Testing the correlations of four spins 1

Let Cᵢⱼ = ⟨Sᵢ·Sⱼ⟩, with ħ = 1. Does any state have these values?
  (a) C₁₂ = −1.7, C₁₃ = −0.4, C₁₄ = −0.6, C₂₃ = 0.1, C₂₄ = −0.8, C₃₄ = −1.6
  (b) C₁₂ = −1.2, C₁₃ = −0.6, C₁₄ = −1.4, C₂₃ = −1.1, C₂₄ = 0.5, C₃₄ = −1.2
  (c) C₁₂ = −1.9, C₁₃ = −0.7, C₁₄ = −0.4, C₂₃ = 0, C₂₄ = 0.1, C₃₄ = −2
  (d) C₁₂ = −0.7, C₁₃ = −0.4, C₁₄ = 0, C₂₃ = 0, C₂₄ = −0.6, C₃₄ = −1.4

(a) Each lies in a pair's range, [−2, 1]. The total spin S of a group fixes Σ Sᵢ·Sⱼ over its pairs at [S(S+1) − Σ s(s+1)]/2, and two groups with largest spins a ≥ b have a scalar product of at least −b(a + 1). So sums of C have floors, which the tables test on each group of sites.

For three sites, the sum over all pairs is at least (0 − 3·2)/2, at S = 0. The sum from each site in turn to the rest, such as C₁₂ + C₁₃, is at least (−1)·3.
sites | all pairs ≥ −3 | each site with the rest ≥ −3
1 2 3 | −2 | −2.1, −1.6, −0.3
1 2 4 | −3.1 | −2.3, −2.5, −1.4
1 3 4 | −2.6 | −1, −2, −2.2
2 3 4 | −2.3 | −0.7, −1.5, −2.4

So no state has them: C₁₂ + C₁₄ + C₂₄ = −1.7 − 0.6 − 0.8 = −3.1 is 3.3% beyond its floor.

(b) Each lies in a pair's range, [−2, 1].

sites | all pairs ≥ −3 | each site with the rest ≥ −3
1 2 3 | −2.9 | −1.8, −2.3, −1.7
1 2 4 | −2.1 | −2.6, −0.7, −0.9
1 3 4 | −3.2 | −2, −1.8, −2.6
2 3 4 | −1.8 | −0.6, −2.3, −0.7

So no state has them: C₁₃ + C₁₄ + C₃₄ = −0.6 − 1.4 − 1.2 = −3.2 is 6.7% beyond its floor.

(c) Each lies in a pair's range, [−2, 1].

sites | all pairs ≥ −3 | each site with the rest ≥ −3
1 2 3 | −2.6 | −2.6, −1.9, −0.7
1 2 4 | −2.2 | −2.3, −1.8, −0.3
1 3 4 | −3.1 | −1.1, −2.7, −2.4
2 3 4 | −1.9 | 0.1, −2, −1.9

So no state has them: C₁₃ + C₁₄ + C₃₄ = −0.7 − 0.4 − 2 = −3.1 is 3.3% beyond its floor.

(d) Each lies in a pair's range, [−2, 1].

sites | all pairs ≥ −3 | each site with the rest ≥ −3
1 2 3 | −1.1 | −1.1, −0.7, −0.4
1 2 4 | −1.3 | −0.7, −1.3, −0.6
1 3 4 | −1.8 | −0.4, −1.8, −1.4
2 3 4 | −2 | −0.6, −1.4, −2

For four sites, the sum over all pairs is at least (0 − 4·2)/2, at S = 0. The sum from each site in turn to the rest, such as C₁₂ + C₁₃ + C₁₄, is at least (−1)·4. The three ways of splitting them into two pairs give sums such as C₁₃ + C₁₄ + C₂₃ + C₂₄, of at least (−2)·3.
sites | all pairs ≥ −4 | each site with the rest ≥ −4 | two against two ≥ −6
1 2 3 4 | −3.1 | −1.1, −1.3, −1.8, −2 | −1, −2.1, −3.1

All pass, which alone proves nothing. They belong to the mixture of 70% (3,4)↑₁↓₂, 20% (2,4)↑₁↓₃ and 10% (1,3)(2,4), where (i,j) is a singlet and an arrow a fully polarized spin.